The ground-state spin of spins 1/2 on a 12-site fragment of the triangular lattice

All 12 sites have spin s = 1/2. H = Σ J Sᵢ·Sⱼ over 18 bonds:
J = 2 on 1–4, 1–5, 3–6, 3–7, 9–10
J = 1 on 1–2, 2–3, 2–5, 2–6, 4–5, 5–6, 5–8, 6–7, 6–8, 8–9, 8–10, 9–11, 10–12
Without diagonalizing, which total spin from 0 to 6 has the least energy E(S)? M is the total Sᶻ.

Bounds are rounded outwards (lower ones down, upper ones up). Differences and the percentage come from the printed bounds.

Lieb–Mattis fails on the loop 1–2–5–1, with its 3 antiferromagnetic bonds. A best collinear state turns 3, 4, 5, 10, 11 down and frustrates 1–2, 2–6, 4–5, 6–7, 6–8, 8–9, for an energy −5.75 + 2×1.5 = −2.75 and |M| = 1. Others tie with it at |M| = 0.

S(A) sums the spins on the sites A, and a ⊗ b → c gives the sizes of two spins and of their sum. In a coupled state Sᵢ acts as gᵢS(A) (projection theorem), with g = 1 at first. Joining A to B adds the energy K times the product S(A)·S(B), where K = Σ J gᵢgⱼ over the bonds between them:
  Align S(2,8) to 1: g = 1/2.
  Align S(5,6) to 1: g = 1/2, inner bonds 1×0.25 = 0.25.
  Align S(9,12) to 1: g = 1/2.
  Align S(10,11) to 1: g = 1/2.
  S₃ with S₇, 1/2 ⊗ 1/2 → 0: product (0 − 0.75 − 0.75)/2 = −0.75, K = 2, energy −1.5.
  S(2,8) with S(5,6), 1 ⊗ 1 → 0: product (0 − 2 − 2)/2 = −2, K = 4×1×(1/2)×(1/2) = 1, energy −2.
  S(9,12) with S(10,11), 1 ⊗ 1 → 0: product (0 − 2 − 2)/2 = −2, K = 2×(1/2)×(1/2) + 2×1×(1/2)×(1/2) = 1, energy −2.
  S₁ with S₄, 1/2 ⊗ 1/2 → 0: product (0 − 0.75 − 0.75)/2 = −0.75, K = 2, energy −1.5.
So min E ≤ 0.25 − 2×1.5 − 2×2 = −6.75, with S = 0. A matrix-product state certifies E(0) ≤ −6.902. Any sector with a lower bound above that is out.

Split H − M into solvable pieces, whose minima add up to a lower bound. M′ is a piece's own M:
  S₁·S₄ − M′ is least at 1/2 ⊗ 1/2 → 0: −0.75 − 1×0 = −0.75; likewise S₃·S₇
  S₉·S₁₀ is least at 1/2 ⊗ 1/2 → 0: −0.75
  S₉·S₁₁ − M′ is least at 1/2 ⊗ 1/2 → 0: −0.75 − 1×0 = −0.75; likewise S₁₀·S₁₂
  0.5 S(1,2,5)² is least at spin 1/2: 0.5×0.75 = 0.375; likewise S(2,3,6)²
  0.5 S(1,4,5)² is least at spin 1/2: 0.5×0.75 = 0.375; likewise S(3,6,7)²
  0.5 S(5,6,8)² − M′ is least at spin 1/2: 0.5×0.75 − 1×(1/2) = −0.125
  0.5 S(8,9,10)² is least at spin 1/2: 0.5×0.75 = 0.375
Bonds in several pieces get their full J: 2×1 = 2 on 1–4, 1–5, 9–10 (and bonds equivalent by symmetry). The pieces' fields total 1 on 1, 3…12; 0 on 2. The field missing on single spins costs at most 1×(1/2) = 0.5. Subtract the squares' s(s+1) terms, 6.75. The sum is −2×0.75 − 0.75 − 2×0.75 + 2×0.375 + 2×0.375 − 0.125 + 0.375 − 0.5 − 6.75 = −9.25, so at M = S, E(S) ≥ −9.25 + S. That reaches −6.902 at S ≈ 2.35, and excludes S ≥ 3.

A moment bound minimizes ⟨H⟩ requiring only ⟨O†O⟩ ≥ 0 for spin polynomials O of a given degree (at degree 3, scalars and vectors on connected sites), and that S² acts as S(S+1) in the moments used. Optimality adds two facts about a sector's lowest state: ⟨[H, Sᵢ·Sⱼ×Sₖ]⟩ = 0, and ⟨[O, [H, O]]⟩ ≥ 0 for O = Σ c Sᵢ·Sⱼ. Certified bounds on E(S) (costs are for S = 0), with a dash where one wasn't run:
S | multiplets | degree 1 (30 moments, <0.1 s) ≥ | degree 2 (502, 0.4 s) ≥ | + optimality (502, 0.7 s) ≥ | + degree 3 (1106, 2 s) ≥ | trial ≤
0 | 132 | −9.6030 | −6.9173 | −6.9094 | −6.9022 | −6.9020
1 | 297 | −9.9203 | −6.6012 | −6.5613 | −6.4830 | −6.4820
2 | 275 | −9.6949 | −6.0460 | – | – | –
The spins not listed are already excluded.

Degree 1 removes none; degree 2 removes S = 1 and 2. E(0) is enclosed to 0.0002 (0.0029% of 6.902). So the ground state has S = 0. The lowest level of another spin lies between −6.483 + 6.902 = 0.419 and −6.482 + 6.9022 = 0.4202 higher.

Uncertified, symmetrized ⟨Sᵢ·Sⱼ⟩ at S = 0 in the last relaxation (trial state in brackets), for one bond of each symmetry class: −0.02 (−0.02) on 1–2, −0.73 (−0.73) on 1–4, −0.09 (−0.09) on 1–5, −0.48 (−0.48) on 2–5, 0.08 (0.08) on 4–5, 0.22 (0.22) on 5–6, −0.46 (−0.46) on 5–8, −0.06 (−0.06) on 8–9, −0.45 (−0.45) on 9–10, −0.53 (−0.53) on 9–11.